Is there a gap in a qubit chain with the move 011 ↔ 110?

Each site of an infinite chain has the states |0⟩, |1⟩, and H = Σhᵢ, where hᵢ acts on 3 consecutive sites as P₁ + P₂, with orthogonal projectors on
P₁: 2|011⟩ − |110⟩
P₂: the span of |010⟩, |100⟩, |111⟩
Bound Δ, the infimum of the positive spectrum over all finite defects and domain walls between zero-energy states.

All bounds are rounded outwards (lower ones down, upper ones up). The percentage width comes from the printed bounds, as does the percentage after “at least”, which is rounded down.

The moves conserve the count N(1). Up to period 3, the repeating pattern on which no term acts is 0.

Upper bounds. H maps a finite defect in such patterns only to other shapes and positions of it, and any positive level among these is at least Δ (z is the Bloch phase per step, tried at ±1). A search of hundreds of defects for low levels gave these examples:
- …000 1 000… cannot move. On it H = 2.
- …000 11 000… only hops, in steps of 1. On it 5H = 10 − 2z − 2z⁻¹. At z = 1 this is 6/5.

On 4 sites, h₁+h₂ splits the strings on which it acts into connected classes:
0010 (and 4 more with this spectrum): 1
0011 0110 1100: [[4,−2,0], [−2,5,−2], [0,−2,6]]/5, eigenvalues 2/5, 1, 8/5
0100 (and 1 more with this spectrum): 2
0111 1101: [[9,−2], [−2,1]]/5, characteristic polynomial 5x² − 10x + 1, eigenvalues (5 − 2√5)/5, (5 + 2√5)/5
1011 1110: [[4,−2], [−2,6]]/5, characteristic polynomial 5x² − 10x + 4, eigenvalues (5 − √5)/5, (5 + √5)/5

On 5 sites, h₁+h₂+h₃ has these classes:
00010 (and 4 more with this spectrum): 1
00011 00110 01100 11000: [[4,−2,0,0], [−2,5,−2,0], [0,−2,10,−2], [0,0,−2,6]]/5, characteristic polynomial (x − 1)(25x³ − 100x² + 112x − 32), eigenvalues 0.439, 1, 1.28, 2.28
00100 (and 5 more with this spectrum): 2
00111 01101 11001: [[9,−2,0], [−2,5,−2], [0,−2,6]]/5, eigenvalues 3/5, 7/5, 2
01011 01110 11010: [[9,−2,0], [−2,10,−2], [0,−2,6]]/5, eigenvalues 1, 8/5, 12/5
01111 11011 11110: [[14,−2,0], [−2,5,−2], [0,−2,11]]/5, characteristic polynomial 25x³ − 150x² + 271x − 134, eigenvalues 0.805, 2.30, 2.90
10011 10110 11100: [[9,−2,0], [−2,5,−2], [0,−2,11]]/5, characteristic polynomial 25x³ − 125x² + 191x − 83, eigenvalues 0.740, 1.91, 2.35
10111 11101: [[9,−2], [−2,6]]/5, eigenvalues 1, 2
11111: 3

A short certificate, checked exactly, is M = 0.73{h₁,h₂} + 0.27{h₂,h₃} + {h₁,h₃} + ΣᵢΣ_P aᵢ(P) Pᵢ ≥ 0, where h = ΣP:
projector | a₁, a₂, a₃ | 1 − Σa
P₁ | 0.21, 0.2, 0.11 | 0.48
P₂ | 0.01, 0.4, 0.11 | 0.48
The anticommutators have total weight 1 at each distance up to 2, as in H², and farther terms commute and have products ≥ 0. So the translates of M add up to at most H² − 0.48H, and Δ ≥ 0.48. On each class of connected states on which a term acts, M is
00010: 11/100
00011 00110 01100 11000: [[220,−326,108,0], [−326,671,−1108,292], [108,−1108,5649,−2086], [0,292,−2086,1835]]/2500, eigenvalues 0.00313, 0.232, 0.402, 2.71
00100 (and 1 more with this spectrum): 21/20
00101 (and 1 more with this spectrum): 2/5
00111 01101 11001: [[1755,−1054,292], [−1054,1104,−1086], [292,−1086,1835]]/2500, eigenvalues 0.00178, 0.601, 1.28
01000 (and 1 more with this spectrum): 187/100
01010 (and 1 more with this spectrum): 53/25
01011 01110 11010: [[849,−436,80], [−436,1093,−428], [80,−428,276]]/500, eigenvalues 0.155, 1.19, 3.09
01111 11011 11110: [[1993,−548,80], [−548,225,−316], [80,−316,1200]]/500, eigenvalues 0.00371, 2.48, 4.36
10000 (and 1 more with this spectrum): 1/100
10011 10110 11100: [[4245,−1326,108], [−1326,671,−1254], [108,−1254,6400]]/2500, eigenvalues 0.00850, 1.83, 2.69
10111 11101: [[351,−240], [−240,171]]/500, eigenvalues 0.00936, 1.03
11111: 113/25

Lower bounds. Let εₘ be the least nonzero level of m consecutive terms with open ends. Terms more than 2 apart commute, so their products are ≥ 0, and ‖h‖ ≤ 1. Squaring the block and adding its translates, as Knabe did, then gives Δ ≥ (mεₘ − 2²)/(m − 2), which no length below makes positive. More flexibly, a semidefinite program makes Σᵢⱼhᵢhⱼ/(m − |i − j|) − γΣhᵢ/m + Y⊗1 − 1⊗Y ≥ 0 on the block, where Y acts on the excited states of m − 1 terms, within each class of strings that they connect. Over all translates Y cancels and only distant products are missing, so H² ≥ γH and Δ ≥ γ.
m | largest matrix | εₘ ≥ | in the class of | unknowns in Y | γ | seconds
3 | 4 | 0.4387 | 00011 | 19 | 0.631 | 0.07
4 | 6 | 0.4419 | 000011 | 49 | 1.19999 | 0.1
5 | 10 | 0.4422 | 0000011 | – | not run | 0.03
6 | 15 | 0.4422 | 00000011 | – | not run | 0.06
7 | 21 | 0.4422 | 000000011 | – | not run | 0.1
8 | 35 | 0.4422 | 0000000011 | – | not run | 0.2
9 | 56 | 0.4422 | 00000000011 | – | not run | 0.3

What mattered at m = 4. Each version of that inequality is limited by a worst block state (uncertified), whose products at distance 0, 1, … add up to about the best γ, in units of its energy. With Y = 0 it has <1, 3, 58, 39% of its energy on successive terms, whereas Y forces equal shares.
version | % of its energy in the leading parts of h | products by distance | γ
Y = 0 | P₁: 95, P₂: 5 | 1.000, −0.814, 0.126, ≈0 | 0.311
no products beyond distance 2 | P₁: 71, P₂: 29 | 1.000, −0.241, −0.127 | 0.631
full | P₂: 83, P₁: 17 | 1.000, −0.467, 0.667, ≈0 | 1.19999

So 1.19999 ≤ Δ ≤ 6/5, a width of under 0.001% of the upper bound. The level ε₉ ≤ 0.4423, with ≈0, ≈0, ≈0, ≈0, ≈0, <1, 5, 58, 37% of its energy on successive terms, lies at least 63% below Δ: the ends put it inside the bulk gap.